The transverse-field Ising model on a pair of 7-rings joined through a linking site, at Γ = 1

With Pauli matrices on 15 sites, H = C − Γ Σ Xᵢ and C = Σ J ZᵢZⱼ over 16 bonds:
J = 2 on 1–2, 1–7, 8–9, 8–14
J = 1 on 1–15, 3–4, 5–6, 8–15, 10–11, 12–13
J = −1 on 2–3, 4–5, 6–7, 9–10, 11–12, 13–14
Bound the lowest energy E₀.

Bounds are rounded outwards (lower ones down, upper ones up), and the values g(b) are rounded down before they are summed. Errors come from the printed bounds.

C is least, −20, in 2 configurations, such as {1,4,5,8,11,12} down. So −20 − 15×1 = −35 ≤ E₀ ≤ −20. Give each site half of its bonds' energy, of size at most ½Σ|J|. Xᵢ anticommutes with that, so E₀ ≥ −9×√(1² + 1²) − 4×√(1² + 1.5²) − 2×√(1² + 2.5²) ≥ −25.325.

No off-diagonal element is positive, so E₀ ≥ min Hψ/ψ over configurations, for any ψ > 0 (Barta). Take ψ = r^(C/2) with r = 0.685. If flipping site i raises C by 2bᵢ, then Hψ/ψ = Σ g(bᵢ) with g(b) = −b/2 − 0.685ᵇ, which is at least −2.651 at b = 5, −1.822 at 3, −1.47 at 2, −1.185 at 1, −1 at 0, −0.96 at −1, −1.132 at −2, −1.612 at −3, −4.131 at −5. The worst configuration at 9 of the 19 values of C:
C | configurations | down spins of the worst | Hψ/ψ
−20 | 2 | {1,4,5,8,11,12} | 2g(5) + 4g(3) + 9g(2) ≥ −25.82
−18 | 4 | {2,3,6,7,8,11,12} | g(5) + 5g(3) + 8g(2) + g(0) ≥ −24.521
−16 | 42 | {1,4,5,8,11} | 2g(5) + 4g(3) + 6g(2) + 2g(0) + g(−2) ≥ −24.542
−8 | 1664 | {2,3,6,7,11,12} | 3g(3) + 8g(2) + 2g(−1) + g(−2) + g(−5) ≥ −24.409
−6 | 2488 | {3,6,8,11,12} | g(5) + 2g(3) + 6g(2) + 3g(0) + 2g(−3) + g(−5) ≥ −25.47
−2 | 4592 | {3,4,6,8,11,12} | g(5) + 2g(3) + 4g(2) + 3g(0) + 2g(−2) + 2g(−3) + g(−5) ≥ −24.794
4 | 3896 | {3,6,11,12} | 6g(2) + 2g(0) + 2g(−1) + g(−2) + 2g(−3) + 2g(−5) ≥ −25.358
8 | 1648 | {3,6,10,13} | 4g(2) + 4g(0) + g(−2) + 4g(−3) + 2g(−5) ≥ −25.722
16 | 50 | {3,4,6,10,11,13} | 4g(0) + 5g(−2) + 4g(−3) + 2g(−5) ≥ −24.37
The other 10 values of C give at least −25.106, so Barta's bound is E₀ ≥ −25.82.

The eigenvector certifies −23.22227 ≤ E₀ ≤ −23.22226. It has mean X ≈ 0.44, and weight ≈ 0.43 on the 2 minima of C. Optimized Barta and Rayleigh bounds, with sizes counted after symmetry, and errors from that upper end relative to the 3.22226 that it gains below −20:
  log ψ ∝ C (1 parameter): −25.800 (80%) and −22.204 (32%)
  a weight per bond (5 parameters): −24.979 (55%) and −22.268 (30%)
  + ZᵢZⱼ at distance 2 (11 parameters, 0.3 s): −23.831 (19%) and −22.924 (9.3%)
  + all ZᵢZⱼ (26 parameters, 0.4 s): −23.526 (9.4%) and −23.144 (2.4%)
  + any function of each bᵢ (27 parameters, 0.4 s): −23.482 (8.1%) and −23.158 (2.0%)
Minimizing ⟨H⟩ subject only to ⟨O†O⟩ ≥ 0 needs no enumeration. It gives −23.710 (15%; 83 moments) with O spanned by 1 and single Paulis, −23.710 (15%; 153 moments) with bond ZZ too and −23.287 (2.0%; 807 moments, 0.7 s) with all bond strings.

The two simple lower bounds at other fields, each retuned:
Γ | anticommutation ≥ | r | Barta ≥ | E₀ ≤
0.25 | −20.39 | 0.494 | −20.69 | −20.19
3 | −49.69 | 0.8515 | −49.68 | −47.37
10 | −151.52 | 0.9512 | −151.43 | −150.70